Local-energy lower bounds in the ¹S sector of charges −1, −1, +2 with masses 1, 1, 0.5

Particles 1, 2 and 3 have charges −1, −1, +2 and masses 1, 1, 0.5, and move in continuous space. The first two are identical, with spin ½. With ħ = 1,
H = p₁²/2 + p₂²/2 + p₃² − 2/r₁ − 2/r₂ + 1/r₁₂,
where r₁ and r₂ are measured from particle 3 and p₃ = −p₁ − p₂.
The ¹S sector has L = 0, even parity and symmetry in the positions of 1 and 2. Its continuum starts at E∞ = −2/3, the 1s energy of the pair (1, 3), whose reduced mass is 1/3. Bound the bottom E₁ of its spectrum from below without knowing any higher level, with gaps relative to the binding energy B = E∞ − E₁.

Bounds and the final range are rounded outwards (lower ends down, upper ends up). Gaps come from the printed numbers.

Barta's inequality. Take φ = exp(−S), which needn't be normalizable. Writing ψ = φf gives ⟨H⟩ = ∫ |φ|² Σᵢ|∇ᵢf|²/(2mᵢ) + ⟨Hφ/φ⟩, so E₁ is at least the infimum of the local energy Hφ/φ = V + Σᵢ(ΔᵢS − |∇ᵢS|²)/(2mᵢ). The poles of the potential V cancel if S's slope in each distance is exactly that pair's reduced mass times its attraction, here (1/3) × 2 and −0.5 × 1. That gives S₀ = (2/3)r₁ + (2/3)r₂ − 0.5r₁₂ and, with θᵢ the angle at particle i,
Hφ/φ = −19/12 + (1/3) cos θ₁ + (1/3) cos θ₂ − (8/9) cos θ₃.
This is least on a straight line, since a stationary triangle would need all three cosines' coefficients to share a strict sign. With particle 1, 2 or 3 in the middle it is −89/36, −89/36 or −1/36, so E₁ ≥ −89/36. Dropping the repulsion and p₃² gives −4, which is worse. From above, 154 Hylleraas terms give E₁ ≤ −1.00753, which sets the scale B ≈ 0.3409.

Cubic corrections. Take S = S₀ + P/(ℓ² + r₁² + r₂²) with ℓ = 3, where the cubic P leaves those slopes unchanged wherever two particles meet. Hφ/φ is concave in P, so the best P solves a convex problem. Its terms were dropped one at a time, always the one least missed on a sample of triangles. The table admits them in the reverse order, and gives the best bound so far:
term added | E₁ ≥ | gap/B
r₁₂² | −89/36 | 4.3
(r₁³ + r₂³) | −2.04 | 3.0
(r₁ + r₂)(r₁r₂ − r₁₂²) | −1.85 | 2.5
[r₁r₂(r₁ + r₂ − r₁₂) + r₁₂(r₁² + r₂²)/2] | −1.84 | 2.4
r₁₂³ | −1.547 | 1.6
(r₁² + r₂²) | −1.483 | 1.4
With all the terms, ℓ = 1 gives −1.721, ℓ = 7 gives −1.629 and ℓ = 20 gives −2.07.

Certificates. Clearing denominators turns Hφ/φ − E into a polynomial of degree 11, and its Bernstein coefficients are checked to be nonnegative on boxes of size and shape that cover all triangles, however large. With P's coefficients rounded, which can cost a little,
P = 1.4r₁₂² − 0.29(r₁³ + r₂³) proves E₁ ≥ −2.09;
P = 1.6r₁₂² − 0.5(r₁³ + r₂³) − 0.4r₁₂³ − 0.57(r₁ + r₂)(r₁r₂ − r₁₂²) + 0.75[r₁r₂(r₁ + r₂ − r₁₂) + r₁₂(r₁² + r₂²)/2] proves E₁ ≥ −1.557;
P = 0.53(r₁² + r₂²) + 1.5r₁₂² − 0.48(r₁³ + r₂³) − 0.33r₁₂³ − 0.48(r₁ + r₂)(r₁r₂ − r₁₂²) + 0.62[r₁r₂(r₁ + r₂ − r₁₂) + r₁₂(r₁² + r₂²)/2] proves E₁ ≥ −1.485. On a few triangles, the local energy of S₀ compares as follows with that for the last P, whose three parts use the unrounded slopes:
r₁, r₂, r₁₂ | Hφ/φ for S₀ | S's three slopes | V | terms linear in S | quadratic term | Hφ/φ
1, 2, 1 | −2.47 | 0.688, 0.493, −0.129 | −2.00 | 2.53 | −1.79 | −1.26
1, 5, 4 | −2.47 | 0.689, 0.122, 0.190 | −2.15 | 2.22 | −0.83 | −0.76
1, 5, 6 | −0.03 | 0.744, 0.151, 0.125 | −2.23 | 2.30 | −0.77 | −0.70
3, 4, 5 | −1.12 | 0.478, 0.257, 0.211 | −0.97 | 0.37 | −0.59 | −1.19
4, 5, 1 | −2.47 | 0.591, 0.383, −0.281 | 0.100 | 0.214 | −1.336 | −1.022
6, 8, 10 | −1.12 | 0.476, 0.216, 0.111 | −0.4833 | 0.1317 | −0.4739 | −0.8255

What holds the cubic bound down at ℓ = 3. The dual optimum (uncertified) is a distribution over the triangles where Hφ/φ is least, here with r₁ ≤ r₂. Each row merges nearby triangles and shows the heaviest:
weight | r₁, r₂, r₁₂
46% | 2.22, 2.26, 3.68
20% | 1.17, 1.17, ≈ 0 (flat)
18% | infinitely large, as 1.00 : 1.00 : ≈ 0 (flat)
11% | ≈ 0, 2.07, 2.07 (flat)
5% | infinitely large, as ≈ 0 : 1.00 : 1.00 (flat)
< 1% | all others

Higher degrees. Take S = S₀ + P/(ℓ² + r₁² + r₂²)ⁿ, with P of degree 2n + 1 and ℓ from a coarse scan:
n | coefficients | ℓ | E₁ ≥ | gap/B | seconds
1 | 6 | 3 | −1.483 | 1.4 | 0.4
2 | 23 | 3 | −1.078 | 0.21 | 1
3 | 55 | 3 | −1.0201 | 0.037 | 10
4 | 106 | 3 | −1.01 | 0.0072 | 30
So −1.01 ≤ E₁ ≤ −1.00753. The binding energy lies between 0.34086 and 0.34334.